Free energy of the Ising antiferromagnet on the rutile net with two types of bond

The infinite rutile net has sites A to F in each cell (x,y,z). With a bare letter meaning cell 0, the bonds of type 1 are the translates of A–B(1,0,0), A–C(0,−1,0), A–D, A–D(0,0,−1), A–E, A–E(0,0,−1), B–F, B–F(0,0,−1), C–F and C–F(0,0,−1); those of type 2 are the translates of D–F(1,−1,0) and E–F. Each site has a spin + or −, and δᵢⱼ is 1 for equal spins and 0 otherwise. The Boltzmann weight has a factor (5/6)^δᵢⱼ for each bond of type 1 and (1/8)^δᵢⱼ for each bond of type 2. Up to a shift of the energy's zero, that is H = −ΣJσᵢσⱼ with βJ₁ = −0.091 and βJ₂ = −1.040. Z sums these weights on a box of N sites with free boundaries. Bound p = lim (ln Z)/N, which is −βf per site.

Bounds are rounded outwards (lower ones down, upper ones up), and the gaps between them come from the printed numbers.

Give the states +, − independent probabilities (9/14, 5/14) on A; (2/5, 3/5) on B and C; (1/9, 8/9) on D and E; (25/26, 1/26) on F. By Gibbs–Bogoliubov, p is at least any state's entropy plus its mean log weight, here 0.4764 + 0.6882 ln(5/6) + 0.0470 ln(1/8), so p ≥ 0.2531.

Order the sites by z, then y, then x, then letter, and write the weight as a product of one factor W per site, which depends on that site and on a few earlier ones, its shield. Summing over the last site turns its W into a number R(shield), and so on backwards, so each site multiplies Z by between min R and max R. Moving a positive factor from some sites in one W to their translates in another leaves p unchanged, and can make R more even. Each site is numbered 0, and its shield 1, 2, … is the first k of its list, but always includes those before the semicolon, with which it interacts.
A: C(0,−1,0), E(0,0,−1), D(0,0,−1); F(1,−1,0), F(1,0,−1), F(0,0,−1), A(−1,0,0), C(−1,0,0), D(−1,1,−1), E(−1,1,−1)
B: A(−1,0,0), F(0,0,−1); A, C(−1,0,0), D(−1,1,−1), E(−1,1,−1), F(1,−1,0), D(−1,0,0), E(−1,0,0), D(0,1,−1)
C: F(0,0,−1); B, D(0,1,−1), E(0,1,−1), A, F(1,1,−1), C(−1,0,0), D(−1,1,−1), E(−1,1,−1), F(1,−1,0)
D: A, F(1,−1,0); F(0,−1,0), C, B, D(1,−1,0), E(1,−1,0), C(−1,0,0), D(−1,1,−1), E(−1,1,−1)
E: A; C, B, D, C(−1,0,0), D(−1,1,−1), E(−1,1,−1), F(0,−1,0), D(−1,0,0), E(−1,0,0)
F: E, C, B; C(−1,0,0), D(−1,1,−1), E(−1,1,−1), D(−1,0,0), E(−1,0,0), F(−1,0,0), F(0,1,−1)
Shield states are listed up to reversing all spins.

With nothing moved, only the sites that interact with site 0 matter.
A: W = (5/6)^(δ₀₁ + δ₀₂ + δ₀₃), so R(+++) = 125/216 + 1 = 341/216, R(++−) = R(+−+) = R(+−−) = 25/36 + 5/6 = 55/36.
B: W = (5/6)^(δ₀₁ + δ₀₂), so R(++) = 25/36 + 1 = 61/36, R(+−) = 2×5/6 = 5/3.
C: W = (5/6)^δ₀₁, and R = 5/6 + 1 = 11/6 always.
D: W = (5/6)^δ₀₁ · (1/8)^δ₀₂, so R(++) = 5/48 + 1 = 53/48, R(+−) = 5/6 + 1/8 = 23/24.
E: W = (5/6)^δ₀₁, and R = 5/6 + 1 = 11/6 always.
F: W = (5/6)^(δ₀₂ + δ₀₃) · (1/8)^δ₀₁, so R(+++) = 25/288 + 1 = 313/288, R(++−) = R(+−+) = 5/48 + 5/6 = 15/16, R(+−−) = 1/8 + 25/36 = 59/72.
Hence 55/36 × 5/3 × 11/6 × 23/24 × 11/6 × 59/72 ≤ e^(6p) ≤ 341/216 × 61/36 × 11/6 × 53/48 × 11/6 × 313/288, and 0.317 ≤ p ≤ 0.397.

At k = 2, move factors from 1,2 of F to 0,2 of E.
A: W = (5/6)^(δ₀₁ + δ₀₂ + δ₀₃), so R(+++) = 125/216 + 1 = 341/216, R(++−) = R(+−+) = R(+−−) = 25/36 + 5/6 = 55/36.
B: W = (5/6)^(δ₀₁ + δ₀₂), so R(++) = 25/36 + 1 = 61/36, R(+−) = 2×5/6 = 5/3.
C: W = (5/6)^δ₀₁, and R = 5/6 + 1 = 11/6 always.
D: W = (5/6)^δ₀₁ · (1/8)^δ₀₂, so R(++) = 5/48 + 1 = 53/48, R(+−) = 5/6 + 1/8 = 23/24.
E: W = (5/6)^δ₀₁ · (7/6)^δ₀₂, so R(++) = 35/36 + 1 = 71/36, R(+−) = 5/6 + 7/6 = 2.
F: W = (5/6)^(δ₀₂ + δ₀₃) · (1/8)^δ₀₁ · (6/7)^δ₁₂, so R(+++) = 25/336 + 6/7 = 313/336, R(++−) = 5/56 + 5/7 = 45/56, R(+−+) = 5/48 + 5/6 = 15/16, R(+−−) = 1/8 + 25/36 = 59/72.
Hence 55/36 × 5/3 × 11/6 × 23/24 × 71/36 × 45/56 ≤ e^(6p) ≤ 341/216 × 61/36 × 11/6 × 53/48 × 2 × 15/16, and 0.326 ≤ p ≤ 0.387.

At k = 3, move factors from 1,2 of F to 0,2 of E and 1,3 of F to 0,3 of E.
A: W = (5/6)^(δ₀₁ + δ₀₂ + δ₀₃), so R(+++) = 125/216 + 1 = 341/216, R(++−) = R(+−+) = R(+−−) = 25/36 + 5/6 = 55/36.
B: W = (5/6)^(δ₀₁ + δ₀₂), so R(+++) = R(++−) = 25/36 + 1 = 61/36, R(+−+) = R(+−−) = 2×5/6 = 5/3.
C: W = (5/6)^δ₀₁, and R = 5/6 + 1 = 11/6 always.
D: W = (5/6)^δ₀₁ · (1/8)^δ₀₂, so R(+++) = R(++−) = 5/48 + 1 = 53/48, R(+−+) = R(+−−) = 5/6 + 1/8 = 23/24.
E: W = (5/6)^δ₀₁ · (8/7)^(δ₀₂ + δ₀₃), so R(+++) = 160/147 + 1 = 307/147, R(++−) = R(+−+) = 20/21 + 8/7 = 44/21, R(+−−) = 5/6 + 64/49 = 629/294.
F: W = (5/6)^(δ₀₂ + δ₀₃) · (1/8)^δ₀₁ · (7/8)^(δ₁₂ + δ₁₃), so R(+++) = 0.0665 + 0.7656 = 0.8321, R(++−) = R(+−+) = 0.0911 + 0.7292 = 0.8203, R(+−−) = 0.1250 + 0.6944 = 0.8194.
Hence, rounding outwards, 55/36 × 5/3 × 11/6 × 23/24 × 307/147 × 0.8194 ≤ e^(6p) ≤ 341/216 × 61/36 × 11/6 × 53/48 × 629/294 × 0.8321, and 0.339 ≤ p ≤ 0.378.

Next, arbitrary moved factors are optimized for each side separately, the lower one by a local search. The upper bound is then the Markov entropy decomposition, which replaces the entropy per site by that of a site given its shield. Gaps are relative to Δ = p − 0.1946, the gain over uniformly random states, which is 0.162 at the midpoint of the best bounds.
k | shield states | p ≥ | p ≤ | gap/Δ | time
1 | 14 | 0.323 | 0.397 | 46% | 0.1 s
2 | 16 | 0.331 | 0.385 | 33% | 0.2 s
3 | 24 | 0.341 | 0.372 | 19% | 0.2 s
4 | 48 | 0.3522 | 0.3609 | 5.4% | 0.2 s
6 | 192 | 0.3550 | 0.3580 | 1.9% | 0.3 s
8 | 768 | 0.35597 | 0.35689 | 0.57% | 1 s
10 | 3,072 | 0.35620 | 0.35662 | 0.26% | 8 s

The Bethe approximation, 0.35634, is not excluded by the bounds. At k = 6, the upper bound is 0.397 with nothing moved, no better with one-site factors and 0.3580 with pairs, as with all factors.

The local distribution that attains the k = 10 upper bound has, uncertified, ⟨δᵢⱼ⟩ = 0.451 on type 1 and ⟨δᵢⱼ⟩ = 0.111 on type 2, against 0.413 and 0.141 in the product state. With the weight (1/8)^(δᵢⱼ) changed to w^(δᵢⱼ), the bounds on p are these.
w | product state ≥ | k = 6 ≥ | k = 6 ≤
1/15 | 0.233 | 0.3371 | 0.3405
1/10 | 0.244 | 0.3475 | 0.3506
1/8 | 0.253 | 0.3550 | 0.3580
1/6 | 0.269 | 0.3673 | 0.3699
1/5 | 0.284 | 0.3768 | 0.3792
1/3 | 0.358 | 0.4122 | 0.4139